Free energy of the general five-state clock model on the square lattice

The infinite square lattice has a site at each integer (x,y). Bonds join sites that differ by (1,0) or (0,1). Each site has an arrow at 0 to 4 times 72°. δᵢⱼ is 1 for parallel arrows, aᵢⱼ is 1 for arrows 72° apart, and both are otherwise 0. The Boltzmann weight has a factor 3^δᵢⱼ · (3/2)^aᵢⱼ for each bond. Bound κ = lim Z^(1/N), where Z sums these weights on a rectangle of N sites with free boundaries. The free energy per site is −kT ln κ.

Bounds are rounded outwards (lower ones down, upper ones up). Gaps and percentages come from the printed numbers.

Let λₙ and μₙ be the growth factors of Z per row on an open strip and on a cylinder, with rows of n sites. Building Z column by column instead uses a matrix S that is symmetric, because the weights are mirror symmetric. It is also positive semidefinite, by Schur's product theorem, since the matrix of weights along a bond of a row is. Rayleigh's principle for S, with half of a strip as trial vector, gives κ^(n−m) ≥ λₙ/λₘ for any m < n, and tr Sⁿ gives κⁿ ≤ μₙ (Calkin–Wilf).

Each growth factor is the top eigenvalue of a transfer matrix T. Rows equivalent under spatial symmetry, exchanging 1 with 4 and 2 with 3 or exchanging 0 with 1 and 2 with 4 form one class. Entry (i, j) sums the weights of all rows of class j that can follow one of class i.

Strip of 1, on 0 alone: λ₁ = 8.
Strip of 2, on 00, 01, 02: 8T = [372 312 180; 312 321 194; 270 291 228] maps (21, 20, 19) to (17472, 16658, 15822), so 17472/21 ≤ 8λ₂ ≤ 16658/20. Numerically, λ₂ ≈ 104.06.
Cylinder of 2, joined both ways round, on 00, 01, 02: 16T = [2232 936 360; 1872 963 388; 1620 873 456] maps (12, 11, 10) to (40680, 36937, 33603), so 36937/11 ≤ 16μ₂ ≤ 40680/12. Numerically, μ₂ ≈ 211.16.
Strip of 3, on 000, 001, 002, 010, 012, 013, 014, 020, 024: 32T = [10296 14400 7344 3600 2700 3168 3600 1224 1056; 7200 14202 7620 3150 2988 3510 3828 1128 1140; 5508 11430 9252 2538 3150 4218 3684 1140 1212; 7200 12600 6768 3951 2754 3420 3984 1412 1200; 5400 11952 8400 2754 3762 4236 3636 1056 1128; 4752 10530 8436 2565 3177 4608 3810 1212 1328; 5400 11484 7368 2988 2727 3810 4326 1400 1412; 5508 10152 6840 3177 2376 3636 4200 1944 1600; 4752 10260 7272 2700 2538 3984 4236 1600 1744] maps (32, 30, 28, 29, 28, 27, 27, 26, 26) to (1389120, 1301928, 1214520, 1257415, 1221090, 1160839, 1179416, 1134713, 1121728), so 1160839/27 ≤ 32λ₃ ≤ 1179416/27. Numerically, λ₃ ≈ 1356.2.
Cylinder of 3, on 000, 001, 002, 012, 013: 32T = [30888 32400 11016 8100 4752; 21600 30753 11004 8730 5220; 16524 24759 12672 8676 6036; 16200 26190 11568 9216 5928; 14256 23490 12072 8892 6600] maps (47, 41, 36, 36, 34) to (3629880, 3163977, 2765499, 2784966, 2612226), so 2765499/36 ≤ 32μ₃ ≤ 2784966/36. Numerically, μ₃ ≈ 2410.8.

Each eigenvalue lies between a Rayleigh quotient and the largest ratio (Tv)ᵢ/vᵢ of a positive vector (Collatz–Wielandt), and what follows uses those enclosures unrounded, or the exact values. The table takes the best m, and gives the least gap so far in ln κ over the estimated entropy, Δ ≈ 1.3 per site.
n | m | κ ≥ | κ ≤ | gap/Δ | time
2 | 1 | 13.0077 | 14.5315 | 8.5% | <0.01 s
3 | 2 | 13.0324 | 13.4087 | 2.2% | <0.01 s
4 | 3 | 13.0362 | 13.1546 | 0.70% | 0.02 s
5 | 4 | 13.0368 | 13.0797 | 0.25% | 0.08 s
6 | 5 | 13.0370 | 13.0539 | 0.10% | 0.4 s
7 | 6 | 13.0370 | 13.0441 | 0.042% | 3 s
8 | 7 | 13.0370 | 13.0402 | 0.019% | 26 s

Altogether 2.56779 ≤ ln κ ≤ 2.56804. Averaging each interaction independently, like Pauling, gives κ ≈ 5 × (8/5)² = 12.800, whose logarithm lies 1.4% of Δ below the lower bound.